Temple's bound with a proved gap for an 11-site piece of the triangular lattice in the Hubbard model

The sites, with one orbital each, lie on a triangular grid:

 1   2   3   4   5
   6       7       8
     9  10
      11

The 14 nearest-neighbour bonds are 1–2–3–4–5, 9–10–11, 1–6, 2–6, 3–7, 4–7, 5–8, 6–9, 7–10 and 9–11. The Hamiltonian is H = −t Σ hᵢⱼ + U Σ nᵢ↑nᵢ↓, where hᵢⱼ = Σσ (c†ᵢσ cⱼσ + h.c.) hops along a bond. Here t = 1 and U = 2, so energies are in units of t.

With six electrons and total spin 0, this finite lattice model has 9,075 multiplets, with energies E₀ ≤ E₁ ≤ …. We bound E₀ from both sides, using only products of the Hamiltonian with vectors.

Bounds are rounded outwards: lower ones (including Temple's ρ) down, and upper ones (the mean energies) up. Differences and percentages come from the printed numbers.

Temple's inequality says that a state with mean energy m and variance σ² gives E₀ ≥ m − σ²/(ρ − m), provided that m < ρ ≤ E₁. It follows from ⟨(H − E₀)(H − ρ)⟩ ≥ 0. A Ritz value for E₁ is an upper bound, so it can't serve as ρ. But the repulsion is positive, so no level Eⱼ falls as U grows, and at U = 0 all are known. The one-electron levels are −2.7680, −2.0382, −1.8794, −1.0440, 0.2689, 0.3473, 0.5921, 1.1763, 1.5321, 1.8130 and 2. Listing their occupations from the lowest up, the free singlets begin:

level | occupations | energy
E₀ | 222 | −13.3712
E₁ | 2211 | −12.5358
E₂ | 2121 | −12.3770
E₃ | 2202 | −11.7004
E₄ | 1221 | −11.6472
E₅ | 2112 | −11.5416

The free E₁ gives ρ = −12.536, but at U = 2 the best trial state has m = −11.8786699, which is above it. So start from E₄ ≥ −11.648 and raise U in steps, with the start and the steps planned from the numerical low spectrum up to the final U. Eⱼ ≥ x means that at most j levels lie below x, so finding i of them in a window under x leaves at most j − i below the window, there and at all larger U. Residuals verify each value to 10⁻⁴ (0.1 s in all, without the planning).

U | known | eigenvalues found below that | conclusion
0.05 | E₄ ≥ −11.648 | −11.6518 | E₃ ≥ −11.652
0.95 | E₃ ≥ −11.652 | −11.6643 | E₂ ≥ −11.665
1.35 | E₂ ≥ −11.665 | −11.6769 | E₁ ≥ −11.677

So ρ = −11.677 is valid at U = 2, whereas such a chain from E₂ or E₃ is estimated to end near −12.39 or −11.76. The trial states are Lanczos vectors grown from the free ground singlet, which has Σ⟨nᵢ↑nᵢ↓⟩ = 2×0.0826 + 2×0.1254 + 2×0.0796 + 0.1132 + 0.0133 + 2×0.1140 + 0.0007 = 0.9304, and so m ≈ −13.3712 + 2×0.9304. The tridiagonal matrix begins with −11.51, −4.38, −1.28, −2.28, 1.35 on its diagonal and 1.54, 2.38, 5.48, 5.46 beside it. Lehmann's bound is Temple's for the vector of the same Krylov space that makes it highest. Widths are shares of the 0.369 that m gains in all.

Lanczos steps | m ≥ E₀ | σ² | ρ − m | Temple | width | Lehmann | width
0 | −11.510 | 2.36 | −0.167 | no bound | – | no bound | –
1 | −11.8276 | 0.232 | 0.1506 | −13.37 | 418% | −13.26 | 388%
2 | −11.851 | 0.0714 | 0.174 | −12.27 | 114% | −12.16 | 84%
3 | −11.862 | 0.0495 | 0.185 | −12.13 | 73% | −12.01 | 40%
4 | −11.867 | 0.0387 | 0.190 | −12.08 | 58% | −11.948 | 22%
6 | −11.876 | 0.0119 | 0.199 | −11.936 | 16% | −11.901 | 6.8%
8 | −11.87809 | 0.00261 | 0.20109 | −11.892 | 3.8% | −11.8845 | 1.7%
10 | −11.87856 | 0.000582 | 0.20156 | −11.8815 | 0.80% | −11.8801 | 0.42%
12 | −11.87865 | 0.00010 | 0.20165 | −11.87915 | 0.14% | −11.87894 | 0.079%
15 | −11.8786699 | 0.0000056 | 0.2016699 | −11.878698 | 0.0076% | −11.878687 | 0.0046%

Taking E₀ ≈ −11.8786699, after three steps the upper bound is off by 0.017 and Temple's by 0.25. The inequality allows the admixed states to sit at ρ, 0.202 above E₀, while their typical excitation energy σ²/(m − E₀) is 0.0495/0.017 ≈ 2.9. The numerical E₁ ≈ −11.349 in place of ρ would narrow Temple's last bracket by a factor of 2.63. Temple's last bound is −11.878698, and Lehmann's best gives −11.878687 ≤ E₀ ≤ −11.8786699. This singlet is nondegenerate, with the next at least 0.2016699 higher.